Smearing bounds for a quantum plasma of three species

Point charges Z fill space on a rigid background of charge density −3/(4πr_s³), with Coulomb forces, in Hartree units. We bound the ground-state energy per particle, ε, at r_s = 0.1, 0.3, 4 and 10.

Species | Fixed share | Z | Mass | Statistics
A | 0.1 | 1 | 1 | Fermi, two flavours
B | 0.5 | 2 | 2 | Fermi, two flavours
C | 0.4 | 4 | 3 | Fermi, two flavours

Bounds are rounded outwards (lower ones down, upper ones up), and each species' trial energy is rounded up. Gaps come from the printed numbers.

Following Lieb and Narnhofer, smear each charge over a radius R, with a share Q(y) of it within yR. By Newton's theorem that lowers the repulsion, and with the self-energies Z²α/R added the electrostatic energy is positive. Here α = (1 + ∫₀¹Q²/y² dy)/2. The background costs ZβR²/(2r_s³) more, with β = ∫₀¹y² dQ. The best R = r_s∛(Zα/β) bounds the potential energy by −cZ^(5/3)/r_s, where c = (3/2)∛(α²β).

(a) The density ∝ y(1 + 3y²)(1 − y) has Q = (35/17)y⁴ − (28/17)y⁵ + (70/17)y⁶ − (60/17)y⁷, so Q²/y² = (1225/289)y⁶ − (1960/289)y⁷ + (5684/289)y⁸ − (8120/289)y⁹ + (8260/289)y¹⁰ − (8400/289)y¹¹ + (3600/289)y¹². Then 2α = 1 + 175/289 − 245/289 + 5684/2601 − 812/289 + 8260/3179 − 700/289 + 3600/3757 = 471541/371943, and β = 70/51 − 20/17 + 105/34 − 140/51 = 55/102. So ∛(α/β) = 1.055 and c ≤ 0.9010.

(b) The density ∝ (1 + y²)(1 − y³)/y has Q = (70/57)y² + (35/57)y⁴ − (28/57)y⁵ − (20/57)y⁷, so Q²/y² = (4900/3249)y² + (4900/3249)y⁴ − (3920/3249)y⁵ + (1225/3249)y⁶ − (4760/3249)y⁷ + (784/3249)y⁸ − (1400/3249)y⁹ + (1120/3249)y¹⁰ + (400/3249)y¹². Then 2α = 1 + 4900/9747 + 980/3249 − 1960/9747 + 175/3249 − 595/3249 + 784/29241 − 140/3249 + 1120/35739 + 400/42237 = 6266015/4181463, and β = 35/57 + 70/171 − 20/57 − 140/513 = 205/513. So ∛(α/β) = 1.233 and c ≤ 0.9115.

(c) The density ∝ (1 + 2y²)(1 − y)/y² has Q = (3/2)y − (3/4)y² + y³ − (3/4)y⁴, so Q²/y² = 9/4 − (9/4)y + (57/16)y² − (15/4)y³ + (17/8)y⁴ − (3/2)y⁵ + (9/16)y⁶. Then 2α = 1 + 9/4 − 9/8 + 19/16 − 15/16 + 17/40 − 1/4 + 9/112 = 1473/560, and β = 1/2 − 3/8 + 3/5 − 1/2 = 9/40. So ∛(α/β) = 1.801 and c ≤ 1.0952.

The uniform ball has α = β = 3/5 and c = 9/10, the best of these. Here ⟨Z^(5/3)⟩ = 0.1 + 0.5 × 3.1748 + 0.4 × 10.079 = 5.7190, which one radius for all would raise to ∛(⟨Z²⟩²⟨Z⟩) = ∛(8.5² × 2.7) = 5.7996. Ideal Fermi seas bound the kinetic energy by (0.1 × 0.12277 + 0.5 × 0.17949 + 0.4 × 0.10312)/r_s² = 0.14327/r_s². From above, fermions take the best of a Fermi sea, a polarized one and a polarized determinant of Gaussians on a bcc lattice. The species are either mixed but independent, or apart in neutral domains, and the table has each one's energy per particle.

r_s | 0.1 | 0.3 | 4 | 10
ε ≥, uniform balls of one radius | −37.87 | −15.81 | −1.296 | −0.5206
ε ≥, (a) | −37.21 | −15.59 | −1.280 | −0.5139
ε ≥, (b) | −37.81 | −15.79 | −1.295 | −0.5199
ε ≥, (c) | −48.31 | −19.29 | −1.557 | −0.6250
ε ≥, uniform balls with R ∝ ∛Z | −37.15 | −15.57 | −1.278 | −0.5133
A mixed | 10.76 (sea) | 0.86 (sea) | −0.038 (crystal) | −0.0207 (crystal)
B mixed | 7.51 (sea) | −1.48 (sea) | −0.396 (crystal) | −0.1753 (crystal)
C mixed | −33.96 (crystal) | −17.16 (crystal) | −1.729 (crystal) | −0.7163 (crystal)
ε ≤, mixed | −8.75 | −7.51 | −0.893 | −0.3762
A apart | 105.92 (sea) | 10.76 (sea) | −0.045 (sea) | −0.0425 (crystal)
B apart | 20.26 (sea) | −0.98 (sea) | −0.523 (crystal) | −0.2369 (crystal)
C apart | −35.42 (crystal) | −19.59 (crystal) | −2.040 (crystal) | −0.8482 (crystal)
ε ≤, apart | 6.56 | −7.25 | −1.082 | −0.4619
best gap/(0.9⟨Z^(5/3)⟩/r_s) | 55% | 47% | 15% | 10%